Eleven neutrons in the 0i13/2 shell with a delta force: bounds on the lowest I = 11/2 level

Eleven neutrons occupy one j = 13/2 orbit, a finite basis of 14 states, as in the simplest model of ¹⁹³Pb on a ¹⁸²Pb core. In MeV,
H = −2 n₀ − 0.49 n₂ − 0.27 n₄ − 0.17 n₆ − 0.12 n₈ − 0.08 n₁₀ − 0.05 n₁₂,
where n_J counts the pairs of angular momentum J = 0, 2, …, 12. The pair energies are those of an attractive contact force, scaled and rounded. Bound E, the lowest of the two levels with total spin I = 11/2.

Bounds are rounded outwards (lower ones down, upper ones up), and the certificate's collected terms down. Gaps and percentages come from the printed numbers.

⟨H⟩ depends only on the mean n_J ≥ 0, so minimizing it under any conditions that every state obeys bounds E from below. There are 11·10/2 = 55 pairs, so E ≥ 55·(−2) = −110. Written as a sum over pairs, I² fixes X = 6 n₂ + 20 n₄ + 42 n₆ + 72 n₈ + 110 n₁₀ + 156 n₁₂ at I(I + 1) + 11·9·j(j + 1) = 143/4 + 19305/4 = 4862. These sum rules give −49.225, at n₀ = 143/6 and n₁₂ = 187/6.

The square of the rank-k multipole operator (k = 2, …, 13) can't be negative. Recoupled into pairs, it is G_k = 11 + 2 Σ R_k(J) n_J ≥ 0, with R_k(J) = −14{13/2 13/2 J; 13/2 13/2 k} (a 6j symbol). The three holes form pairs too. In a channel of w = 2J + 1 states, reordering the operators counts h_J = n_J + w(1 − 2·11/14) ≥ 0 of them, so n₀ ≥ 4/7, n₂ ≥ 20/7, n₄ ≥ 36/7, n₆ ≥ 52/7, n₈ ≥ 68/7, n₁₀ ≥ 12 and n₁₂ ≥ 100/7. With v particles unpaired (the seniority), the quasi-spin Casimir gives n₀ = (11 − v)(5 − v)/28. Only v = 3 occurs here, so n₀ = 4/7.

Of these 20 inequalities the minimum violates twelve. Each step imposes the violated one that raises the bound most. Only the closest runners-up are named, and bounds come from the unrounded minima.
1. Imposing n₀ ≤ 4/7 gives E ≥ −14.509, at n₀ = 4/7, n₂ ≈ 24.19 and n₁₂ ≈ 30.24. In its place, G₁₃ (which was −37) would give −15.608, G₃ (which was −59) would give −21.637 and G₇ (which was −44) would give −26.118.
2. G₁₃ ≈ 11 − 2 n₀ − 1.3 n₂ − 0.4673 n₄ − 0.0885 n₆ − 0.008 n₈ − 0.0003 n₁₀ − 3×10⁻⁶ n₁₂ is −21.6 there. Imposing G₁₃ ≥ 0 gives E ≥ −9.362, at n₀ = 4/7, n₂ ≈ 5.95, n₆ ≈ 24.01 and n₁₂ ≈ 24.47. In its place, G₃ (which was −43) would give −10.104, G₅ (which was −25) would give −12.579 and n₈ ≥ 68/7 would give −12.796.
3. Imposing n₁₀ ≥ 12 gives E ≥ −9.243, at n₀ = 4/7, n₂ ≈ 6.31, n₆ ≈ 18.69, n₁₀ = 12 and n₁₂ ≈ 17.43. In its place, G₅ (which was −11) would give −9.258.
4. G₈ = 11 + (41990 n₀ − 17119 n₂ + 7885 n₄ − 3489 n₆ + 4401 n₈ − 14675 n₁₀ − 1703 n₁₂)/20995 is −5.91 there. Imposing G₈ ≥ 0 gives E ≥ −9.169, at n₀ = 4/7, n₂ ≈ 3.89, n₄ ≈ 7.89, n₆ ≈ 12.45, n₁₀ = 12 and n₁₂ ≈ 18.19. In its place, n₄ ≥ 36/7 would give −9.194.
5. G₃ = 11 − (48620 n₀ + 31603 n₂ + 2105 n₄ − 19994 n₆ − 16654 n₈ + 10725 n₁₀ + 17303 n₁₂)/24310 is −3.9 there. Imposing G₃ ≥ 0 gives E ≥ −9.160, at n₀ = 4/7, n₂ ≈ 6.11, n₄ ≈ 2.59, n₆ ≈ 6.81, n₈ ≈ 12.28, n₁₀ = 12 and n₁₂ ≈ 14.63. In its place, n₈ ≥ 68/7 would give −9.162.
6. G₁₀ = 11 + (50388 n₀ − 24225 n₂ + 14877 n₄ − 2910 n₆ − 17610 n₈ − 3607 n₁₀ − 117 n₁₂)/25194 is −3.4 there. Imposing G₁₀ ≥ 0 gives E ≥ −9.069, at n₀ = 4/7, n₂ ≈ 5.29, n₄ ≈ 3.66, n₆ ≈ 8.92, n₈ ≈ 9.15, n₁₀ = 12 and n₁₂ ≈ 15.41. In its place, G₅ (which was −2.7) would give −9.076.
7. Imposing n₄ ≥ 36/7 gives E ≥ −9.014, at n₀ = 4/7, n₂ ≈ 4.85, n₄ = 36/7, n₆ ≈ 6.00, n₈ ≈ 11.50, n₁₀ = 12 and n₁₂ ≈ 14.94. In its place, n₈ ≥ 68/7 would give −9.056.
8. Imposing n₆ ≥ 52/7 gives E ≥ −8.997, at n₀ = 4/7, n₂ ≈ 4.68, n₄ = 36/7, n₆ = 52/7, n₈ ≈ 9.86, n₁₀ = 12 and n₁₂ ≈ 15.31.
Now all 20 hold, and G₁₃, G₈ and G₁₀ are no longer tight. For a certificate, subtract the conditions with rounded multipliers, collect terms, and give all 55 pairs the lowest coefficient:
H ≥ H − 1.4233 (4/7 − n₀) − 0.058849 h₁₀ − 0.10219 G₃ − 0.060549 h₄ − 0.011938 h₆ − 0.0025326 (X − 4862)
≥ 11.48236 − 0.37232 n₀ − 0.37235 n₂ − 0.37236 n₄ − 0.37236 n₆ − 0.37236 n₈ − 0.37236 n₁₀ − 0.37236 n₁₂
≥ 11.48236 − 55·0.37236 ≥ −8.998. The unrounded certificate, which isn't printed, proves the stronger −8.997.
Leaving out one group at a time, the linear program falls to −10.857 without seniority, to −9.108 without the hole pairs and to −9.024 without the odd-rank G_k, and can spare the even-rank G_k.

Trial states in this sector bound E from above. One of greatest G₂, with n_J ≈ 0.57, 4.00, 5.91, 7.52, 9.72, 12.00, 15.29, gives E ≤ −8.867. The best I = 11/2 vector in 16 determinants (30 ms), with n_J ≈ 0.57, 4.13, 5.62, 7.64, 9.75, 12.05, 15.24, gives E ≤ −8.880. The best vector's excess of 0.118 MeV over −8.998 comes from the certificate's terms (multiplier times value in the unrounded state), led by 0.10219·0.806 for G₃ (70%), 0.060549·0.481 for h₄ (25%), 0.058849·0.0452 for h₁₀ (2%) and 0.011938·0.215 for h₆ (2%). The other 1% is rounding and smaller terms.

For O of the form a†a†a† (T1) or a†a†a (T2), the three-body terms of O†O + OO† ≥ 0 cancel, which leaves 34 matrix conditions on the n_J, of size ≤ 7. Step 8 violates seven, above all T2 at rank 7/2. That one implies −94 n₀ − 98 n₂ + 116 n₄ + 66 n₆ − 19 n₈ + 36 n₁₀ − 57 n₁₂ ≥ 0, where step 8 has −54, and this cut alone gives −8.970. With all 34, a minimum (uncertified) has n_J ≈ 0.57, 4.36, 5.34, 7.72, 9.71, 12.00, 15.29.
conditions | E ≥ | gap | time
sum rules | −49.225 | 2069% | <1 ms
linear program | −8.997 | 6.0% | 2 ms
+ T1 | −8.997 | 6.0% | 30 ms
+ T2 | −8.925 | 2.3% | 70 ms
Gaps to the upper bound are shares of the 1.95 MeV spread of the pair energies. So −8.925 ≤ E ≤ −8.880 MeV, with the lower bound from the T2 row, whose own certificate isn't printed.

Nearby spins have these numbers of levels, two lower bounds and upper bound.
I | levels | linear program | + T1, T2 | E ≤
3/2 | 1 | −9.08 | −9.00 | −8.50
5/2 | 1 | −9.07 | −8.99 | −8.55
7/2 | 1 | −9.05 | −8.97 | −8.60
9/2 | 2 | −9.03 | −8.95 | −8.73
11/2 | 2 | −9.00 | −8.93 | −8.88
13/2 | 2 | −10.19 | −10.14 | −10.03
15/2 | 2 | −8.93 | −8.87 | −8.68
17/2 | 2 | −8.89 | −8.82 | −8.69
The ground state lies at or below −10.03. Run on all 15 possible spins, listed or not, the linear program proves that it has I = 13/2, the least bound among the rest being −9.08 at I = 3/2.